Bounds on the magnetization curve of the spin-1/2 Heisenberg antiferromagnet on the Kekulé honeycomb lattice, J = (1/2, 1)

Spins 1/2 sit on the infinite Kekulé honeycomb lattice. Its 2D cell has six sites (A1 to A6), and A6(0,−1) is A6 shifted by (0,−1) cells. Each cell's nine bonds form two symmetry classes:
class 1, J₁ = 1/2: A1–A2, A1–A4, A2–A3, A3–A6, A4–A5, A5–A6 (making hexagons)
class 2, J₂ = 1: A1–A6(0,−1), A2–A5(1,−1), A3–A4(1,0) (making dimers)
H = Σ J Sᵢ·Sⱼ − h Σ Sᶻᵢ counts each bond once, with ħ = 1. Bound the ground-state energy per site e at every h ≥ 0, and the field h* at which all spins become polarized.

Decimal bounds and ranges are rounded outwards (lower ends down, upper ends up). Gaps come from the rounded bounds.

Let c₁, c₂ be the mean of ⟨S·S⟩ over each class, and m that of ⟨Sᶻ⟩. Then e = (1/2)c₁ + (1/2)c₂ − hm. A piece with total spin T has Tᶻ ≤ T, so any rising line under its levels, plotted against T, is an operator inequality in Tᶻ. Averaged over the piece's symmetry copies, it holds for these means in any state. S₁, S₂, … are a piece's spins as listed, and a sum of spins shares its letter with its quantum number.

The bond A1–A2 has levels −3/4, 1/4 at T = 0, 1, so c₁ ≥ max[−3/4, 2m − 3/4].
The bond A1–A6(0,−1) likewise gives c₂ ≥ max[−3/4, 2m − 3/4].
(a) On the three-arm star {A1, A2, A4, A6(0,−1)}, K = S₂+S₃+S₄ and T = S₁+K give S₁·K = (1/2)T(T+1) − (1/2)K(K+1) − 3/8. Its lowest level for each T is −3/4, −5/4, 3/4 at T = 0, 1, 2, and Tᶻ averages to 4m. So
  2c₁ + c₂ ≥ max[−5/4, 8m − 13/4].

Minimizing e under these, with c₁ ≤ 1/4, c₂ ≤ 1/4 and |m| ≤ 1/2, gives a broken line:
h | optimal c₁, c₂ | optimal m | e ≥
0 to 1/2 | −1/4, −3/4 | 0 | −1/2
1/2 to 2 | −5/12, −5/12 | 1/6 | −5/12 − (1/6)h
above 2 | 1/4, 1/4 | 1/2 | 1/4 − (1/2)h
As e is concave in h, and its slope is at least −1/2, only the corners need proof, each by a positive combination of the inequalities:
  h = 0: e = (1/4)c₂ + (1/4)(2c₁ + c₂) ≥ −3/16 − 5/16 = −1/2
  h = 1/2: e = (1/4)(c₂ − 2m) + (1/4)(2c₁ + c₂) ≥ −3/16 − 5/16 = −1/2
  h = 2: e = (1/2)(c₁ − 2m) + (1/2)(c₂ − 2m) ≥ −3/8 − 3/8 = −3/4

Trial states give upper bounds. In the cone state the spins have azimuth 0° at A1, 180° at A2, 0° at A3, 180° at A4, 0° at A5, 180° at A6 in every cell, and one polar angle θ. So e ≤ −(1/4) sin²θ + (1/4) cos²θ − (1/2)h cos θ, which is least at cos θ = (1/2)h, up to 1.
State 1 has each class-2 bond at its lowest level with T = Tᶻ = 0: c₁ = 0, c₂ = −3/4 and m = 0, so e ≤ −3/8.
State 2 has all spins up: c₁ = 1/4, c₂ = 1/4 and m = 1/2, so e ≤ 1/4 − (1/2)h.

The pieces are added one at a time below. Gaps are relative to 0.375, the size of the trial energy at h = 0. The last column is what the inequalities allow once e is at most the trial energy, before that is rounded.
h | e ≥ from bonds | with (a) | e ≤ | gap | m over its saturated value
0 | −0.750 | −0.500 | −0.375 (state 1) | 33% | ≤ 0.38
0.5 | −0.750 | −0.500 | −0.375 (state 1) | 33% | ≤ 0.50
1 | −0.750 | −0.584 | −0.375 (state 1) | 56% | ≤ 0.75
1.5 | −0.750 | −0.667 | −0.531 (cone) | 36% | 0.06 to 0.88

Above h = 2 the lower bound equals the polarized state's energy, so h* ≤ 2. The cone is lower than that state up to h = 2. So h* = 2 exactly.